Is there a complete gap above band 4 of a body-centred tetragonal lattice with space group I4cm?

An atom in the infinite continuum has H = −∇² + V with

V = −4 sin 2z + 4 (sin 2x sin y cos z − sin x sin 2y cos z).

The coordinates are the phases bᵢ·r of the conventional cell's reciprocal basis, so ∇² = ∂x² + ∂y² + 0.75∂z², with energies in units of ħ²b₁²/2m. Reciprocal vectors G = (h, j, l) have integer entries with h + j + l even, and |G|² = h² + j² + 0.75l². Bound Δ = min E₅(k) − max E₄(k), over the whole Brillouin zone of the primitive cell.

Bounds are rounded outwards (lower ones down, upper ones up), and squared distances are rounded up. Percentages and bounds on Δ come from the printed numbers, unless marked “before rounding” or “by slope”.

Term by term V ≥ −(4×1 + 4×2) = −12, and subdividing the cell proves V ≥ v = −8.82.

Symmetry and time reversal leave 1/16 of the zone, a polyhedron with corners Γ = (0, 0, 0), (1/2, 1/2, 0), (1/2, 1/2, 1/2), (0, 0, 1), (7/8, 0, 0), (1/8, 0, 1), (7/8, 1/8, 0) and (1/8, 1/8, 1), where |k|² ≤ 25/32. Plane waves up to a cutoff give upper bounds. On the rest H(k) ≥ d(G) = (|G| − |k|max)² − 8.82. If every d exceeds −0.3, subtracting Σ V|G⟩⟨G|V/(d + 0.3) over them (Schur) gives a lower matrix, whose levels below −0.3 are lower bounds at every k. Where a coarse search puts the edges, the two matrices give:

G² up to | waves | least d | E₄ at (1/2, 0, 1/2) | E₅ at (0, 0, 1)
5 | 27 | (√5.75 − 0.884)² − 8.82 ≈ −6.5 | ≤ −1.00, no lower bound | ≤ 0.01, no lower bound
8 | 63 | (√9.75 − 0.884)² − 8.82 ≈ −3.8 | ≤ −1.61, no lower bound | ≤ −0.74, no lower bound
14 | 145 | (√15.75 − 0.884)² − 8.82 ≈ 0.7 | [−2.77, −1.97] | [−1.18, −0.84]
23.75 | 305 | (√25.75 − 0.884)² − 8.82 ≈ 8.7 | [−2.079, −2.063] | [−0.8979, −0.8934]
32 | 471 | (√34 − 0.884)² − 8.82 ≈ 15.7 | [−2.0720, −2.0701] | [−0.8960, −0.8947]

With 471 waves, the symmetry points and corners show that Δ ≤ −0.89 + 2.08 = 1.19:

k | levels for V = 0 | lower bands, roughly | E₄ | E₅
Γ | 0, 7/4 (×8) | −2.6, −2.2, −2.1 | [−2.09, −2.08] | [−0.85, −0.84]
(1/2, 0, 1/2) | 7/16 (×2), 23/16 (×4) | −2.4, −2.4, −2.1 | [−2.08, −2.07] | [−0.58, −0.57]
(1/2, 1/2, 0) | 1/2 (×2), 5/4 (×4) | −2.4, −2.3, −2.2 | [−2.17, −2.16] | [−0.44, −0.42]
(1/2, 1/2, 1/2) | 11/16 (×4), 35/16 (×4) | −2.3, −2.3, −2.2 | [−2.19, −2.17] | [−0.43, −0.42]
(0, 0, 1) | 3/4 (×2), 1 (×4) | −2.5, −2.2, −2.1 | [−2.11, −2.09] | [−0.90, −0.89]
(7/8, 0, 0) | 0.77 (×3), 1.02 (×2) | −2.5, −2.2, −2.1 | [−2.10, −2.08] | [−0.87, −0.86]
(7/8, 1/8, 0) | 25/32 (×4), 41/32 (×2) | −2.5, −2.2, −2.1 | [−2.08, −2.07] | [−0.85, −0.84]

In between, use that H(k) − |k|² is affine in k. Cut the domain into five cells and freeze the four lowest states of each centre. Their top Ritz value is at least E₄ and convex in k, so the corners prove E₄ ≤ −1.56:

corners | top Ritz value there
Γ, (0, 0, 1), (1/8, 0, 1), (1/8, 1/8, 1) | −1.65, −2.04, −2.03, −2.00
Γ, (1/2, 1/2, 0), (1/2, 1/2, 1/2), (7/8, 1/8, 0) | −1.56, −2.10, −2.02, −1.75
Γ, (1/2, 1/2, 1/2), (1/8, 0, 1), (1/8, 1/8, 1) | −1.69, −1.79, −1.93, −1.95
Γ, (1/2, 1/2, 1/2), (7/8, 0, 0), (1/8, 0, 1) | −1.73, −1.93, −1.59, −1.64
Γ, (1/2, 1/2, 1/2), (7/8, 0, 0), (7/8, 1/8, 0) | −1.58, −1.89, −1.86, −1.91

For E₅, cut the domain afresh, and in each cell add to the lower matrix a large multiple of the projector on the centre's four lowest states. That has rank four, so the least eigenvalue μ is still at most E₅. For any point c, μ − |k − c|² is concave in k, so its least value at the corners bounds the whole cell. With rounded entries this gives E₅ ≥ −1.29:

corners | μ there | c | squared distance to c | least difference
Γ, (0, 0, 1), (1/8, 0, 1), (1/8, 1/8, 1) | −0.86, −0.91, −0.88, −0.86 | (0, 0, 0.53) | 0.22, 0.17, 0.19, 0.20 | −1.08
Γ, (1/2, 1/2, 0), (1/2, 1/2, 1/2), (7/8, 1/8, 0) | −1.03, −0.46, −0.46, −0.92 | (0.38, 0.05, 0) | 0.15, 0.22, 0.41, 0.26 | −1.18
Γ, (1/2, 1/2, 1/2), (1/8, 0, 1), (1/8, 1/8, 1) | −0.91, −0.63, −0.90, −0.85 | (0.06, 0, 0.49) | 0.19, 0.45, 0.20, 0.22 | −1.10
Γ, (1/2, 1/2, 1/2), (7/8, 0, 0), (1/8, 0, 1) | −0.97, −0.55, −0.97, −0.92 | (0.44, 0, 0.4) | 0.32, 0.27, 0.31, 0.37 | −1.29
Γ, (1/2, 1/2, 1/2), (7/8, 0, 0), (7/8, 1/8, 0) | −1.03, −0.52, −0.94, −0.90 | (0.39, 0, 0) | 0.16, 0.45, 0.24, 0.26 | −1.19

Conversely, E₄ ≥ −2.064 at (1/4, 1/8, 1/4), found by the bisection below, and E₅ ≤ −0.8947 at (0, 0, 1), so Δ ≤ 1.1693. The slack is the distance to that, as a share of its size. Now bisect the worst cell repeatedly, each half keeping its parent's bound if that is better. Here the corner values and distances aren't rounded. For comparison, the last column uses only that √(E + 8.82) has slope at most 1 in k, with at least as many cells.

cells | max E₄ ≤ | min E₅ ≥ | Δ ≥ | slack | time | Δ ≥, by slope
5 + 5 | −1.56 | −1.28 | 0.28 | 76% | 4.0 s | −5.87
8 + 8 | −1.65 | −1.17 | 0.48 | 59% | 7.8 s | −5.02
40 + 40 | −1.91 | −0.94 | 0.97 | 17% | 44 s | −2.41
200 + 200 | −2.015 | −0.896 | 1.119 | 4.3% | 200 s | −0.79
800 + 200 | −2.048 | −0.896 | 1.152 | 1.5% | 300 s | 0.08

So 1.152 ≤ Δ ≤ 1.1693, and the gap is complete. Before rounding, the cutoff's uncertainty in the two levels behind the upper bound makes up 16% of this interval. The cells that could still hold the edges are too spread out to locate them.

The same proof at other depths gives:

V scaled by | max E₄ | min E₅ | Δ
0.25 | [1.15, 1.22] | [0.83, 0.84] | [−0.39, −0.31]
0.5 | [0.25, 0.30] | [0.39, 0.41] | [0.09, 0.16]
0.75 | [−0.85, −0.79] | [−0.21, −0.19] | [0.58, 0.66]
1 | [−2.064, −2.048] | [−0.896, −0.8947] | [1.152, 1.1693]

The gap opens between 0.25 and 0.5 times this depth.